Weighted clusters for the spin-1/2 ring-exchange model on a modulated face-centred cubic lattice, J = (0.2, 0.5, 1), K = 0.3

Spins 1/2 sit on an infinite face-centred cubic lattice with a periodic pattern of couplings. Its 3D cell has two sites (A, B), and A(1,0,0) is A shifted by (1,0,0) cells. Each cell's twelve bonds form three symmetry classes:
class 1, J₁ = 0.2: A–A(1,0,0), A–A(0,1,0), A–A(1,−1,0) (making sheets)
class 2, J₂ = 0.5: A–B, A–B(0,1,0), A–B(0,0,1), A–B(−1,1,0), A–B(1,0,1), A–B(0,1,1) (making a connected net)
class 3, J₃ = 1: B–B(1,0,0), B–B(0,1,0), B–B(1,−1,0) (making sheets)
H = Σ J Sᵢ·Sⱼ + K Σ R counts each bond once, with K = 0.3 and ħ = 1. Each cell has a term R on the rings A–A(0,1,0)–B(−1,2,0)–B(−1,1,0), A–A(0,1,0)–B(1,1,1)–B(1,0,1), A–A(1,−1,0)–B(1,−1,1)–B(0,0,1), A–A(1,−1,0)–B(1,0,0)–B(0,1,0), A–A(1,0,0)–B(1,0,0)–B and A–A(1,0,0)–B(1,1,1)–B(0,1,1). It is the cyclic permutation of the four spins plus its inverse. Bound the ground-state energy per site, e.

Bounds are rounded outwards (lower ones down, upper ones up), and a tiny safety margin can shift even round values. Gaps and percentages come from the printed numbers.

Let c₁, c₂, c₃ be the means of ⟨S·S⟩ over each class and r that of ⟨R⟩ over the rings. Then e = 0.3 c₁ + 1.5 c₂ + 1.5 c₃ + 0.9 r. One bond has S·S = −3/4, 1/4 at total spin 0, 1, with levels −0.15, 0.05 in class 1; −0.375, 0.125 in class 2; −0.75, 0.25 in class 3. R lies between −2 and 2. Term by term, e ≥ −(3/2) × 0.15 − 3 × 0.375 − (3/2) × 0.75 − 3 × 0.6 = −4.2750.

Any state bounds e from above. These repeat a unit along the given cell vectors, perhaps with commuting or disjoint gates on top, so that interval arithmetic can evaluate them on the infinite lattice.
optimized unit | repeated by | e ≤
eight unentangled spins | (2,0,0) (0,1,1) (0,1,−1) | −0.425 + 10⁻⁶
one 8-site cluster | (2,0,0) (0,1,1) (0,1,−1) | −0.5008
one 8-site cluster joined by two 4-site gates | (2,0,0) (0,1,1) (0,1,−1) | −0.5515

For Anderson's cluster bound, spread one cell's total couplings, 0.6 for c₁, 3 for c₂, 3 for c₃ and 1.8 for r, over the matching terms in a cluster, to make an operator W. Averaged over its symmetry copies, ⟨W⟩ = 2e in the ground state, so e ≥ λ/2 for its lowest eigenvalue λ. The weights can be tuned, and other terms added with weights that cancel over equivalent places, since neither changes that average. These are six of 49 clusters tried with tuned weights, each the best trade-off of bound and simplicity in its size range, except V, picked as a weaker contrast:
I, a tetrahedron with two of its 24 neighbours: B, A(0,0,−1), B(1,0,0), B(0,1,0), A(−1,0,−1), A(−1,1,−1)
II, a tetrahedron with four of its 24 neighbours: B, A(0,0,−1), B(1,0,0), B(0,1,0), A, A(1,0,0), A(1,−1,0), B(−1,1,0)
III, a tetrahedron with seven of its 24 neighbours: A, B, A(0,−1,0), A(1,−1,0), A(1,0,0), B(1,0,0), B(0,1,0), B(1,−1,0), B(−1,1,0), B(−1,0,0), B(0,−1,0)
IV, B with its twelve neighbours: B, A, A(0,−1,0), A(0,0,−1), A(1,−1,0), A(−1,0,−1), A(0,−1,−1), B(1,0,0), B(−1,0,0), B(0,1,0), B(0,−1,0), B(1,−1,0), B(−1,1,0)
V, A with its twelve neighbours: A, A(1,0,0), A(−1,0,0), A(0,1,0), A(0,−1,0), A(1,−1,0), A(−1,1,0), B, B(0,1,0), B(0,0,1), B(−1,1,0), B(1,0,1), B(0,1,1)
VI, B with its twelve neighbours and one further site: B, A(0,−1,−1), A(0,0,−1), A(−1,0,−1), B(0,1,0), B(−1,1,0), B(1,0,0), B(−1,0,0), A, A(0,−1,0), A(1,−1,0), A(−1,1,−1), B(0,−1,0), B(1,−1,0)

The table has certified lower bounds on e, with the number of free weights in brackets. The gap is from a row's best bound to the best trial state's energy, relative to 0.7765, that state's depth below the infinite-temperature energy 0.225.
cluster | sites | bonds by class | equal weights | tuned weights | added pair terms | added four-site terms | gap | seconds
I | 6 | 3+5+3 | −2.4857 | −2.3038 (4) | none free | −2.1767 (6) | 209% | 0.1
II | 8 | 3+10+5 | −2.3402 | −2.0265 (9) | −2.0039 (12) | −1.8046 (57) | 161% | 0.4
III | 11 | 5+11+12 | −1.9759 | −1.5201 (15) | −1.5103 (24) | not run | 123% | 1
IV | 13 | 6+18+12 | −1.4811 | −1.3502 (2) | none free | −1.3351 (10) | 101% | 1
V | 13 | 12+18+6 | −1.6213 | −1.4755 (2) | none free | −1.4410 (10) | 115% | 1
VI | 14 | 8+20+12 | −1.6017 | −1.3161 (24) | −1.3073 (43) | not run | 97% | 5
On VI, tuned weights close 27% of the gap from −1.6017 and added pair terms 0.84%.

Number the sites of IV from 1 to 13. Each row's terms share its weight evenly.
for | terms | equal weight | mean in a ground state of that W | tuned weight
c₁ | 2–3, 2–5, 3–5, 4–6, 4–7, 6–7 | 0.6 | −0.196 | 0.6
c₂ | 1–2, 1–3, 1–4, 1–5, 1–6, 1–7 | 1 | 0.043 | 2.24
c₂ | 2–10, 2–13, 3–9, 3–11, 4–8, 4–10, 5–8, 5–12, 6–9, 6–13, 7–11, 7–12 | 2 | −0.197 | 0.76
c₃ | 1–8, 1–9, 1–10, 1–11, 1–12, 1–13 | 1.5 | −0.057 | 2.33
c₃ | 8–10, 8–12, 9–11, 9–13, 10–13, 11–12 | 1.5 | −0.210 | 0.67
r | 2–5–8–10, 3–2–13–9, 3–5–12–11, 6–4–10–13, 6–7–11–9, 7–4–8–12 | 1.8 | −1.163 | 1.8
Equal weights let c₂ be −0.197 on 2–10 but 0.043 on the equivalent 1–2. Tuning gives these two terms the weights 0.063 and 0.37, and both means become −0.102 in a mixture of the tuned W's lowest states. For total Sᶻ = 1/2, 3/2, 5/2, 7/2, 9/2, W's lowest levels are −2.7003, −2.7003, −2.5694, −1.2363, 0.7811, and no other sector goes below the least of them. With these rounded weights, interval Cholesky factorization proves W ≥ −2.7003, so e ≥ −1.3502.

The best lower bound is the table's entry for VI with added pair terms, whose certificate isn't printed. So −1.3073 ≤ e ≤ −0.5515, which is 0.1265 to 0.8823 below the unentangled state's −0.425. Diagonalizing 20 sites with periods (3,−1,1) (1,2,0) (1,−1,−1) gives an uncertified −0.7566.
uncertified mean | optimum of cluster VI | best trial state | difference × coefficient in e
c₁ | −0.1545 | −0.1029 | 0.0155
c₂ | −0.1038 | 0.0634 | 0.2508
c₃ | −0.1200 | −0.1199 | 0.0002
r | −1.0279 | −0.4844 | 0.4892
The last column adds up to 0.7557, which differs from cluster VI's gap of 0.7558 owing to rounding.

Retuning cluster IV, without added terms, at other values of K gives these bounds, beside its uncertified means:
K | e ≥ | c₁ | c₂ | c₃ | r
−0.3 | −1.6723 | −0.14 | −0.13 | −0.14 | 1.36
−0.1 | −0.8617 | −0.15 | −0.13 | −0.15 | 1.34
0.1 | −0.7458 | −0.15 | −0.14 | −0.15 | −0.92
0.5 | −2.0013 | −0.14 | −0.10 | −0.11 | −1.09
0.7 | −2.6607 | −0.14 | −0.10 | −0.10 | −1.10
1.1 | −4.0572 | −0.11 | −0.06 | −0.03 | −1.18
Used as a trial state at another K, the original ground state has energy e + (3r)(K − 0.3), which can't be below that row's bound. Since e ≤ −0.5515, K = 1.1 gives r ≥ (−4.0572 + 0.5515)/2.4 ≥ −1.461 and K = −0.1 gives r ≤ (−0.8617 + 0.5515)/(−1.2) ≤ 0.259.